Stark shift of 3-fluorofuran at 150 kV/cm

Treat 3-fluorofuran (SMILES Fc1ccoc1) as a rigid rotor with principal axes a, b and c, ignoring nuclear spin. Its calculated dipole (B3LYP/def2-SVPD) is 0.99 D along the a axis and 0.54 D along the b axis. With no angular momentum about the field, a state is a function of the field's direction n = (x, y, z) in the frame (a, b, c). In GHz, with its rounded rotational constants, a coupling of 0.5034 per D·kV/cm and L = −i n×∇ on the unit sphere,

H = 9.28 L_x² + 3.47 L_y² + 2.53 L_z² − 74.8x − 40.8y.

Bound its lowest eigenvalue E, and how well 150 kV/cm orients the dipole. All claims are about this model, not about experiment.

Bounds, including derived ones and any figure marked "at least", are rounded outwards (lower ones down, upper ones up), and the field term's minimum is rounded down. Gaps and percentages come from the printed bounds.

The field term alone gives E ≥ −85.2038. To use the kinetic energy, take Barta's bound E ≥ min Hψ/ψ with ψ = exp(k·n). The linear part of this local energy is (6k_x − 74.8)x + (11.81k_y − 40.8)y, when k_z = 0, and the rest is −9.28(n×k)_x² − 3.47(n×k)_y² − 2.53(n×k)_z². Cancelling the linear part, with k ≈ (12.5, 3.45, 0), proves E ≥ −651, worse than before. The better choice k = (2.7, 1.15, 0) has

Hψ/ψ ≈ −58.6x − 27.219y − 3.346x² + 15.711xy − 18.444y² − 37.569z².

Add 37.57(x² + y² + z² − 1), which is zero, and complete the squares:

34.22(x + 0.2295y − 0.8561)² + 17.32(y − 0.3974)² + 0.0009z² − 65.39.

Done in exact fractions, this gives E ≥ −65.39.

From above, k = (3.2, 1.4, 0) has |⟨n⟩| = coth 2|k| − 1/(2|k|) = 0.856852, with |k| = 3.49285, and energy (0.856852/3.49285)(3·3.2² + 5.905·1.4² − 74.8·3.2 − 40.8·1.4). Hence E ≤ −62.35.

For a convergent ladder, keep the spherical harmonics up to J, and within the rest replace the field term by its minimum, about −85.2038. That lowers H and leaves only shell J + 1 coupled; higher shells lie above 2.53(J + 2)(J + 3) − 85.2038. At J = 0 the coupled levels solve E = −74.8²/[3(−79.20 − E)] − 40.8²/[3(−73.39 − E)], the rest of shell 1 lies at −72.45, and the bound is the least of all these.

J | lower | Ritz (upper) | gap/|E| | time
0 | −102 | 0 | 163% | 5 ms
1 | −92 | −45 | 75% | 6 ms
2 | −77 | −58 | 30% | 7 ms
3 | −64.6 | −61.7 | 4.6% | 7 ms
4 | −62.60 | −62.40 | 0.32% | 7 ms
5 | −62.4895 | −62.4798 | 0.016% | 8 ms
6 | −62.48527 | −62.48489 | 0.00061% | 10 ms
7 | −62.485131 | −62.485120 | 1.8×10⁻⁵% | 10 ms
8 | −62.485128 | −62.485127 | 1.6×10⁻⁶% | 20 ms

So the exponentials miss E by 4.6% from below and 0.22% from above, and the ladder passes them at J = 3 and J = 4. Second-order perturbation theory, −(74.8²/6 + 40.8²/11.81)/3 = −358, is too low by at least 290. Harmonic libration about the field, with quanta 20.76 and 28.61, gives half their sum less 85.2038, or −60.52, too high by at least 1.9. Taken alone, the dipole along a gives [−55.169, −55.168] and the dipole along b gives [−22.260, −22.259]; their sum is too low by at least 14.

E is concave in the field, and its slope against the relative field is −√(74.8² + 40.8²)⟨cos⟩, for the angle between dipole and field. At 148.5 and 151.5 kV/cm it is at least −61.75708 and −63.21381, against at most −62.48512 midway. So (−61.75708 + 62.48512)/0.01 ≤ √(74.8² + 40.8²)⟨cos⟩ ≤ (−62.48512 + 63.21381)/0.01, and for 3-fluorofuran ⟨cos⟩ lies in [0.85446, 0.85524]. The last Ritz state has ⟨n⟩ = (0.784, 0.347, 0), uncertified, for a dipole along (0.878, 0.479, 0). The next eigenvalue of this H, 6 above E without a field, lies in [−37.97776, −37.97774] by the last row's matrices, which is 24.5073 to 24.5074 above it.

Gaps and ratios use the printed bounds unless stated. Intermediate decimals and uncertified values are each rounded from full precision. The comparisons with E use the table's best bounds, which are tighter than the worked exponentials'.